A four-state model of the dipole moment μ_z of BS⁺, bounded by hand

BS⁺ has a bond of 1.58 Å, with z pointing from B to S. Take the Coulomb Hamiltonian Ĥ of 8 electrons (12 more are frozen) in 8 orbitals: 5σ² 6σ² 2π⁴ of Hartree–Fock (RHF) in cc-pVTZ, and the 4 virtual combinations closest to the STO-3G space. A is the dipole moment μ_z, Σqz over all charges q, about the centre of nuclear charge (in D).

Keep only the RHF determinant Φ and the normalized parts 2π² → 3π² of ĤΦ, 2π → 3π of AΦ and 6σ 2π → 7σ 3π of ĤΦ. In that order, rounding defines a finite model. With rows separated by semicolons, the energy above Φ's, in 0.01 Eh, is
H = [0, 21, 0, 15; 21, 95, 17, 15; 0, 17, 53, 6; 15, 15, 6, 91],
and A = −4.952 + 0.1B, with
B = [0, 0, 66, 0; 0, 54, 80, 0; 66, 80, 27, 44; 0, 0, 44, 102].
Enclose ⟨B⟩ in the lowest eigenvector ψ of H, whose eigenvalue is E₀. Bounds are rounded outwards.

The bounds on s² and 2sΔ, and the second proof's energy U, are rounded up before they are used. Widths and the percentage come from the printed numbers.

Without its first row and column, H has Gershgorin discs that start at 95 − 17 − 15 = 63, 53 − 17 − 6 = 30 and 91 − 15 − 6 = 70. By interlacing, its second eigenvalue is at least β = 30. The discs of B give −163 ≤ B ≤ 217. A trial vector with mean energy U and variance σ² is within an angle of ψ whose sine s obeys s² ≤ σ²/(σ² + (β − U)²). If B has mean b and variance Δ² in it, splitting ψ along and across it gives b − 2sΔ − s²(b + 163) ≤ ⟨B⟩ ≤ b + 2sΔ + s²(217 − b).

Φ itself has U = b = 0, σ² = 21² + 15² = 666 and Δ² = 66² = 4356. So s² ≤ 666/(666 + 30²) ≈ 0.426, 2sΔ ≤ 86.2, and ⟨B⟩ lies in [−156, 179].

First-order perturbation theory gives (1, −21/95, 0/53, −15/91), and 20 times that rounds to v = (20, −4, 0, −3). Then v·v = 425, Hv = (−129, −5, −86, −33) and Bv = (0, −216, 868, −306), so U = −2461/425 ≈ −5.7906, σ² = 25151/425 − U² ≈ 25.648, b = 1782/425 ≈ 4.193 and Δ² = 893716/425 − b² ≈ 2085. So s² ≤ 25.648/(25.648 + 35.791²) ≈ 0.0197, 2sΔ ≤ 12.9, and ⟨B⟩ lies in [−13, 22].

Correcting each entry but the first by its residual over H_ii − U gives (20, −4 + 28.2/100.8, 86/58.8, −3 + 50.4/96.8), and 5 times that rounds to v = (100, −19, 7, −12). Then v·v = 10554, Hv = (−579, 234, −24, 165) and Bv = (462, −466, 4741, −916), so U = −64494/10554 ≈ −6.11086, σ² = 417798/10554 − U² ≈ 2.2441, b = 99233/10554 ≈ 9.402 and Δ² = 23746737/10554 − b² ≈ 2162. So s² ≤ 2.2441/(2.2441 + 36.111²) ≈ 0.00172, 2sΔ ≤ 3.86, and ⟨B⟩ lies in [5.2, 13.7].

A second proof needs no gap. If H + λB − L is positive, its mean in ψ gives λ⟨B⟩ ≥ L − E₀ ≥ L − U, with U = −6.11 from the last v. Each L is just under the lowest eigenvalue of H + λB, found numerically, at the best of 12 round λ of each sign. For λ = 0.02 and L = −5.952 that matrix is [5.952, 21, 1.32, 15; 21, 102.032, 18.6, 15; 1.32, 18.6, 59.492, 6.88; 15, 15, 6.88, 98.992]. Eliminating from the last row up, exactly but shown rounded, leaves [3.6791, 18.7271, 0.2775; 18.7271, 99.7591, 17.5575; 0.2775, 17.5575, 59.0138], then [3.6778, 18.6445; 18.6445, 94.5355], and finally 3.6778 − 18.6445²/94.5355 ≈ 0.0007. All pivots are positive, so ⟨B⟩ ≥ (−5.952 + 6.11)/0.02 = 7.9.

For λ = −0.02 and L = −6.338 that matrix is [6.338, 21, −1.32, 15; 21, 100.258, 15.4, 15; −1.32, 15.4, 58.798, 5.12; 15, 15, 5.12, 95.298]. Eliminating from the last row up, exactly but shown rounded, leaves [3.977, 18.639, −2.1259; 18.639, 97.897, 14.5941; −2.1259, 14.5941, 58.5229], then [3.8998, 19.1691; 19.1691, 94.2576], and finally 3.8998 − 19.1691²/94.2576 ≈ 0.001. All pivots are positive, so ⟨B⟩ ≤ (−6.338 + 6.11)/(−0.02) = 11.4.

The second proof's interval is 2.4 times narrower than the first proof's best. Together they put ⟨B⟩ in [7.9, 11.4], and this model's ⟨A⟩ in [−4.162, −3.812] D. Diagonalization (uncertified) gives E₀ = −6.129, a second eigenvalue of 47.9 against β = 30, and ⟨B⟩ = 9.643, of whose size the width is 36%. With all ¹A₁ states of these orbitals, ⟨A⟩ would be −3.48; the bounds cover neither the truncation nor the rounding.